Bounds on the spin states of ions of spin 1/2 and 1 joined by a ligand at 135°

The cluster has five orbitals and seven electrons, with model parameters in eV:
- ion A: orbital d₁ at ε = 1; U = 4
- ligand L: orbitals x and y at ε = −6; U = 3, J = 0.6
- ion B: orbitals d₁ and d₂ at ε = −1.8; U = 4, J = 0.6
Each atom has Σ εᵢnᵢ + U Σ nᵢ↑nᵢ↓, plus Kanamori's (U − 5J/2)nᵢnⱼ − 2J Sᵢ·Sⱼ + J(c†ᵢ↑c†ᵢ↓cⱼ↓cⱼ↑ + h.c.) for each pair of its orbitals. The hopping −t Σσ (c†ᵢσ cⱼσ + h.c.) has t = 1.11 for A(d₁)–L(x); t = −1.11 for B(d₁)–L(x); t = 0.46 for A(d₁)–L(y) and B(d₁)–L(y).

E(S) is this finite model's lowest energy with total spin S, measured from −12.4 eV, the rounded minimum without hopping. Which spin is lowest, and how much of the Hilbert space does a proof need?

Bounds are rounded outwards (lower ones down, upper ones up, after a tiny safety margin that can shift even round values). Unless stated otherwise, differences and percentages come from the printed numbers.

Write n(s) for an atom with n electrons and spin s. The atomic multiplets used below are
- A: 0(0) at 0; 1(1/2) at 1; 2(0) at 6
- L: 2(1) at −10.8; 2(0) at −9.6 and −8.4; 3(1/2) at −12; 4(0) at −12
- B: 1(1/2) at −1.8; 2(1) at −1.4; 2(0) at −0.2; 3(1/2) at 3.6

Sort the states of spin S into classes by the multiplet on each atom. If a state's parts have lengths xₖ, then ⟨H⟩ ≥ Σ fₖxₖ² − 2Σ τₖₗxₖxₗ, where fₖ is class k's atomic energy and τₖₗ, for l < k, is the norm of the hopping between two classes. So this comparison matrix's lowest eigenvalue bounds E(S) from below. H also conserves the parity of the electron count in each of {A(d₁), L(x), L(y), B(d₁)} and B(d₂), so each parity sector can have its own matrix, and E(S) is at least the least of their bounds. Numerically a lowest state lies in (even, odd) for S = 1/2 and 3/2. There the matrix has 10 classes for S = 1/2 and four classes for S = 3/2.

class | A L B | f | τ to earlier rows, S = 1/2 | τ to earlier rows, S = 3/2 | x² at the bound, S = 1/2 | true weight
1 | 1(1/2) 4(0) 2(1) | 0 | – | – | 0.784 | 0.890
2 | 1(1/2) 4(0) 2(0) | 1.2 | – | no such state | 0.051 | 0.0003
3 | 0(0) 4(0) 3(1/2) | 4 | – | no such state | 0.011 | 0.003
4 | 2(0) 4(0) 1(1/2) | 4.6 | – | no such state | 0.005 | 0.003
5 | 1(1/2) 3(1/2) 3(1/2) | 5 | 1.20 to 1, 1.20 to 2, 1.70 to 3 | 1.20 to 1 | 0.087 | 0.051
6 | 2(0) 3(1/2) 2(1) | 5 | 1.20 to 1, 1.47 to 4 | 1.20 to 1 | 0.052 | 0.050
7 | 2(0) 3(1/2) 2(0) | 6.2 | 1.20 to 2, 0.850 to 4 | no such state | 0.004 | 0.0002
8 | 2(0) 2(1) 3(1/2) | 11.2 | 1.20 to 5, 0.601 to 6, 1.04 to 7 | 1.20 to 5, 1.20 to 6 | 0.002 | 0.0002
9 | 2(0) 2(0) 3(1/2) | 12.4 | 1.20 to 5, 1.04 to 6, 0.601 to 7 | no such state | 0.002 | 0.002
10 | 2(0) 2(0) 3(1/2) | 13.6 | 1.20 to 5, 1.04 to 6, 0.601 to 7 | no such state | 0.002 | 0.0007

With their entries unrounded, the matrices' lowest eigenvalues are at least −0.708 and −0.545. Next, keep all states below a cut in f. Alone they give an upper bound. Keeping their coupling to the rest, whose own block is replaced by floors from its comparison matrix, gives a lower bound. For S = 1/2 the cuts keep 1, 4, 18, 24 and 38 of 40 states. The last row is a verified diagonalization, and the others took 0.1 s in all.

method | E(1/2) | E(3/2)
classes by charge alone | ≥ −0.918 | ≥ −0.550
classes by multiplet | ≥ −0.804 | ≥ −0.550
classes by multiplet and parity | ≥ −0.708 | ≥ −0.545
cut at 1 eV | [−0.708, 0.001] | [−0.545, 0.001]
cut at 3 eV | [−0.708, 0.001] | [−0.545, 0.001]
cut at 6 eV | [−0.575, −0.544] | [−0.534, −0.522]
cut at 10 eV | [−0.573, −0.544] | [−0.534, −0.522]
cut at 16 eV | [−0.573, −0.572] | [−0.534, −0.533]
all states | [−0.5729, −0.5728] | [−0.5340, −0.5339]

For S = 1/2 the multiplet bound in the sector shown misses the last row's upper end by 0.1352 eV, or 24% of |E(1/2)|, which measures the gain from hopping. Making the true state's couplings between classes all negative accounts for 0.1% of the unrounded slack; that part is interference around loops of classes. The ground state is a doublet, and the quartet is 38.8 to 39.0 meV higher. Given its upper bound, the rows down to classes by charge alone already exclude the other spin shown.

With every hopping scaled, the bound by multiplet and parity and a numerical eigenvector give these brackets.

factor | E(1/2) | E(3/2) | width/|E(1/2)|
0.25 | [−0.03662, −0.03607] | [−0.03595, −0.03589] | 1.5%
0.5 | [−0.1529, −0.1440] | [−0.14214, −0.14128] | 6.2%
1.5 | [−1.783, −1.274] | [−1.155, −1.112] | 40%
2 | [−3.230, −2.221] | [−1.915, −1.820] | 45%